The O1–C2 π bond order in [OCHCHO]⁻ from energy bounds alone

C₂H₂O₂⁻ is the planar all-trans zigzag O–CH–CH–O, numbered 1 to 4 in that order. Its chain bonds lie in the yz plane at ±30° to +y, with the even atoms towards +z, and all its angles are 120°. Its bonds, and their symmetric copies, are O1–C2 = 1.27, C2–C3 = 1.43 and C–H = 1.09 Å. Ĥ is the Coulomb Hamiltonian of 5 π electrons (26 more are frozen) in 4 orbitals: π₁² π₂² π₃¹ of Hartree–Fock (ROHF) in cc-pVDZ, and the virtual π combination closest to the STO-3G space. Its rounded integrals define a finite-basis problem, not the continuum one. Energies are in mEh, with totals counted from E(ROHF) = −226.592 Eh. The spin-averaged Fock levels are π₁ −311, π₂ −237 (40% each on O1 and O4), π₃ 146 and π₄ 558 (40% each on C2 and C3). Percentages are uncertified weights of orbitals on atoms and, below, of vectors in excitations i → a of the ROHF determinant (only the largest are listed).

ψ is the lowest of 10 ²Au states (in C₂h), and A is the O1–C2 π bond order, ½(u†v + v†u) summed over spin, for their atomic p_x orbitals u and v, averaged over its C₂h images. Operators are projected on these states. Atomic orbitals are the valence STO-3G functions, projected on the active orbitals and Löwdin-orthogonalized. Enclose ⟨A⟩ in ψ from the concavity of the lowest energy of Ĥ + λA, using a sharp floor under the second level and these trial states, found anew at each λ in fixed orbitals: Ritz vectors in the Hartree–Fock determinant's Krylov spaces. Bounds are rounded outwards. Widths are taken from the printed bounds; other table entries, intermediate steps and diagnostics use unrounded values.

As exceptions, the worked example's bounds on ⟨A⟩, its δ, each λ* and ratios quoted in the text come from the printed numbers. The Ritz bound U is rounded up, and Temple's L down.

Shell by shell, ROHF gives 2×0.2500 (π₁) + 2×0.2026 (π₂) − 0.2500 (π₃) ≈ 0.655. A's spectrum lies between A₋ = −0.75 and A₊ = 0.75. With ψ as a trial state, the lowest ²Au level of Ĥ + λ(A − 0.66) obeys E₀(λ) ≤ E₀(0) + λ(⟨A⟩ − 0.66). So ⟨A⟩ is enclosed by a Ritz bound U ≥ E₀(0) and Temple's L = E − σ²/(β − E) ≤ E₀(±λ), where E and σ are a trial state's mean energy and spread. β is the second level (at λ = 0, 84% π₁ → π₃) rounded down, and is proved by an untimed Cholesky factorization after lifting the lowest state. λ is in mEh.

Krylov 2 (2 functions) has U = −21.14. At λ = 200, L = −26.560 − 29.400²/(151 + 26.560) ≈ −31.43, so ⟨A⟩ ≥ 0.66 + (−31.43 + 21.14)/200 ≈ 0.608. At λ = −200, L = −20.416 − 35.760²/(339 + 20.416) ≈ −23.98, so ⟨A⟩ ≤ 0.66 + (−21.14 + 23.98)/200 ≈ 0.675.
λ | E | σ | β | L | ⟨A⟩
−1000 | −46.02 | 83.1 | 692 | −55.37 | ≤ 0.695
−500 | −25.78 | 54.2 | 474 | −31.65 | ≤ 0.682
−200 | −20.42 | 35.8 | 339 | −23.98 | ≤ 0.675
−100 | −20.27 | 30.7 | 293 | −23.28 | ≤ 0.682
−50 | −20.57 | 28.7 | 270 | −23.41 | ≤ 0.706
0 | −21.14 | 27.2 | 247 | −23.91 | –
50 | −22.00 | 26.5 | 223 | −24.87 | ≥ 0.585
100 | −23.18 | 26.6 | 199 | −26.36 | ≥ 0.607
200 | −26.56 | 29.4 | 151 | −31.43 | ≥ 0.608
500 | −47.35 | 56.2 | 5 | −107.59 | ≥ 0.487
1000 | −134.33 | 145 | −258 | none | –

Summed over excited states, the uncertified curvature −E₀″(0) is χ = 2×0.0649²/270 (84% π₁ → π₃) + 2×0.134²/495 (83% π₂ → π₄) + 2×0.155²/1078 (65% π₁ π₂ → π₃ π₄) + … ≈ 0.000155. If the uncertainty δ = U − L(0) = 2.77 and χ stayed constant, ±λ would give a width of 2δ/λ + χλ, which is least, 0.059, at λ* = √(5.54/0.000155) ≈ 190. Of the actual 0.067, rounding aside, about 49% comes from curvature, 26% from the error of U and the rest from the errors of L. Upper bounds E cannot replace L: doing so at λ = ±20 would claim [0.64460, 0.64692], and miss the true 0.64411.

For each trial space, trying round λ in a range set by λ*, the excitation gap and A's spread, and with the width in units of 0.0111, the distance from ROHF's 0.6552 to the uncertified true 0.6441:
trial | dimension | ms each | δ | λ* | best λ tried | lower | upper | width
ROHF | 1 | <0.1 | 87 | 1100 | 200, −2000 | −0.11 | 0.75 | 77
Krylov 2 | 2 | 0.2 | 2.8 | 190 | ±200 | 0.608 | 0.675 | 6.0
Krylov 4 | 4 | 0.3 | 0.15 | 44 | ±50 | 0.636 | 0.651 | 1.4

From Krylov 2 to Krylov 4, δ shrinks 19-fold and the width 4.5-fold. The ROHF value, 0.6552, is first excluded by Krylov 4, and that proves that correlation in this space lowers ⟨A⟩ by 0.004 to 0.020. Of the uncertified shift, −0.0111, changes of occupation (chiefly π₁ −0.020, π₂ −0.024, π₃ +0.011 and π₄ +0.033) supply −0.0194. The other 0.0083 is off-diagonal, A_pq times the density matrix, with its largest term from π₂–π₄ (2×0.146×0.0267 ≈ 0.0078).

Varying C2–C3, with new orbitals, Krylov 4 gives:
C2–C3 | ROHF value | β − U | δ | λ | lower | upper
1.30 Å | 0.638 | 280 | 0.15 | ±50 | 0.617 | 0.634
1.43 Å | 0.655 | 270 | 0.15 | ±50 | 0.636 | 0.651
1.60 Å | 0.67 | 261 | 0.16 | ±50 | 0.652 | 0.666
1.70 Å | 0.675 | 258 | 0.15 | ±50 | 0.658 | 0.671

So ⟨A⟩ rises at each step up to 1.60 Å.